Ground-state conditions on ⟨ZZ⟩ for the transverse-field Ising antiferromagnet on the trellis lattice with centred triangles, J = (1, 1, 1, 1, 1), h = 1.5

Spins 1/2 with Pauli matrices X, Y, Z sit on the infinite trellis lattice with centred triangles. Its 2D cell has four sites (A1, A2, B1, B2), and A1(1,0) is A1 shifted by (1,0) cells. Each cell's eleven bonds form five symmetry classes:
class 1, J₁ = 1: A1–A1(1,0), A2–A2(1,0) (making chains)
class 2, J₂ = 1: A1–A2, A1–A2(1,0) (making chains)
class 3, J₃ = 1: A1–A2(0,1) (making dimers)
class 4, J₄ = 1: A1–B1, A2–B2 (spokes, making dimers)
class 5, J₅ = 1: A1–B2, A1–B2(1,0), A2–B1, A2–B1(−1,0) (spokes, making chains)
H = Σ J ZᵢZⱼ − h Σ Xᵢ counts each bond once, with h = 1.5. Bound z₃, the mean of ⟨ZZ⟩ over the class-3 bonds, from both sides, for every periodic state that has the least energy per site, e.

Bounds and ranges are rounded outwards (lower ends down, upper ends up). Widths and percentages come from the printed numbers.

Let z₁, z₂, z₃, z₄, z₅ be the means of ⟨ZZ⟩ over each class and x(A), x(B) those of ⟨X⟩ over each letter's sites. Then e = 0.5 z₁ + 0.5 z₂ + 0.25 z₃ + 0.5 z₄ + z₅ − 0.75 x(A) − 0.75 x(B). A ground state is stationary, ⟨[H, O]⟩ = 0 for any local O. It is also stable, ⟨P†[H, P]⟩ ≥ 0, as no local operator P can lower its energy (Bratteli–Kishimoto–Robinson). Both conditions are linear in the state, so they survive averaging over symmetries.

Call A1 site 0 and its neighbours A1(1,0), A1(−1,0), A2, A2(1,0), A2(0,1), B1, B2, B2(1,0) sites 1 to 8. Then
  [H, Z₀]/2i = 1.5 Y₀
  [H, Y₀]/2i = −1.5 Z₀ − X₀Z₁ − X₀Z₂ − X₀Z₃ − X₀Z₄ − X₀Z₅ − X₀Z₆ − X₀Z₇ − X₀Z₈
For P = aZ₀ + ibY₀, stability reads a²(1.5 x(A)) + 2ab(1.5) + b²(1.5 x(A) − 2z₁ − 2z₂ − z₃ − z₄ − 2z₅) ≥ 0 for all real a and b. So x(A) > 0 and, since |⟨ZZ⟩| ≤ 1, the determinant gives 1.5 x(A)² + 8x(A) ≥ 1.5. That alone proves x(A) ≥ 0.181.
Stationarity of Y₀Z₁, with equivalent strings merged, is
  −x(A) + 1.5 ⟨Y₀Y₁⟩ − 1.5 z₁ − ⟨X₀Z₁Z₂⟩ − ⟨X₀Z₁Z₃⟩ − ⟨X₀Z₁Z₄⟩ − ⟨X₀Z₁Z₅⟩ − ⟨X₀Z₁Z₆⟩ − ⟨X₀Z₁Z₇⟩ − ⟨X₀Z₁Z₈⟩ = 0.

Any state bounds e from above. These repeat a unit along the given cell vectors, perhaps with commuting or disjoint gates on top, so that interval arithmetic can evaluate them on the infinite lattice.
optimized unit | repeated by | e ≤
eight unentangled spins | (2,0) (1,−1) | −1.8092
eight spins with 22 commuting gates exp(−iθSᶻSᶻ), one a bond, in local axes | (2,0) (1,−1) | −1.8367
one 16-site cluster | (3,−1) (1,1) | −1.8364
one 16-site cluster joined by three 4-site gates | (3,−1) (1,1) | −1.8422

The matrix ⟨P†Q⟩ over any list of operators is positive semidefinite in every state. A ground state averaged over symmetries keeps its energy, so entries can be equated under translations and 4 point operations, and many vanish or coincide by spin symmetries and time reversal. Optimizing over the remaining entries, or moments, is a semidefinite program, whose dual certificate is verified in interval arithmetic. Lists are centred on A1 and B1, with 1 included, and reach is the sum of an operator's sites' distances from the centre, in bonds. This positivity uses X, Y, Z to reach 2 (78+45); H's own bond strings to reach 2 (17+6); other Pauli strings on bonds to reach 1 (64+24). Stability uses X, Y, Z to reach 1 (27+12); bond strings to reach 1 (72+27). The equations come from those short products O of two listed operators whose commutator needs no new moment. Each row minimizes and maximizes z₃, and also e where no trial energy is assumed.
row | constraints | moments | equations | z₃ | width, of the possible 2 | e | seconds for z₃
1 | positivity, and e at most the unentangled state's | 746 | 0 | −0.926 to −0.175 | 38% | ≥ −1.8699 | 0.8
2 | positivity, and e at most the best trial state's | 746 | 0 | −0.860 to −0.351 | 25% | ≥ −1.8699 | 0.8
3 | positivity and stationarity, with no trial state | 746 | 23 | −1.000 to 1.000 | 100% | −1.8676 to 3.0021 | 0.7
4 | row 3, and stability for P on one site | 746 | 23 | −0.827 to 0.375 | 60% | −1.8676 to −1.5202 | 0.7
5 | row 3, and stability for sums of one-site operators | 746 | 23 | −0.813 to 0.140 | 48% | −1.8676 to −1.6396 | 0.8
6 | row 5, with bond strings in those sums | 1234 | 95 | −0.759 to −0.136 | 31% | −1.8675 to −1.7428 | 4
7 | row 6 without stationarity | 1234 | 0 | −0.777 to −0.043 | 37% | −1.8695 to −1.7304 | 3
8 | row 6, and e at most the best trial state's | 1234 | 95 | −0.759 to −0.441 | 16% | ≥ −1.8675 | 3
9 | row 8 with longer lists | 3177 | 141 | −0.751 to −0.477 | 14% | ≥ −1.8621 | 38

Row 9 takes X, Y, Z to reach 3 (162+120); H's own bond strings to reach 4 (58+30); other Pauli strings on bonds to reach 2 (136+48) for positivity. The trial energy alone (row 2) leaves a window of 0.509, stability and stationarity alone (row 6) leave 0.623, and together (row 8) they leave 0.318. With no wavefunction at all, the conditions prove e ≤ −1.7428, which is weaker than even the unentangled state.

The rows' certificates aren't printed. Row 9 gives the best lower bound on e, and a trial state the best upper one. So −1.8621 ≤ e ≤ −1.8422, which is 0.0330 to 0.0529 below the unentangled state's −1.8092. Diagonalizing 16 sites with periods (3,−1) (1,1) gives an uncertified −1.8500.
The result is −0.751 ≤ z₃ ≤ −0.477, from row 9. The unentangled state has −0.824, which is ruled out, and the best trial state has −0.688. Row 8 also bounds other symmetry-averaged means:
mean | proved range
z₁ | −0.749 to −0.346
z₂ | −0.175 to 0.122
z₄ | −0.496 to −0.214
ZZ on A1–B1(1,0) (2 steps apart) | 0.040 to 0.448
ZZ on A1–B1(0,1) (2 steps apart) | −0.075 to 0.142
ZZ on A1–B2(1,1) (3 steps apart) | −0.467 to 0.010

At other fields, row 6 needs no trial state to give:
h | z₃ | e | width of e's range, relative to its lower end
0.5 | −0.983 to 0.872 | −1.3272 to −0.7894 | 41%
1 | −0.909 to 0.181 | −1.5440 to −1.2694 | 18%
2 | −0.552 to −0.182 | −2.2708 to −2.2146 | 2.5%
2.5 | −0.365 to −0.173 | −2.7180 to −2.6898 | 1.0%
3.5 | −0.190 to −0.138 | −3.6608 to −3.6516 | 0.25%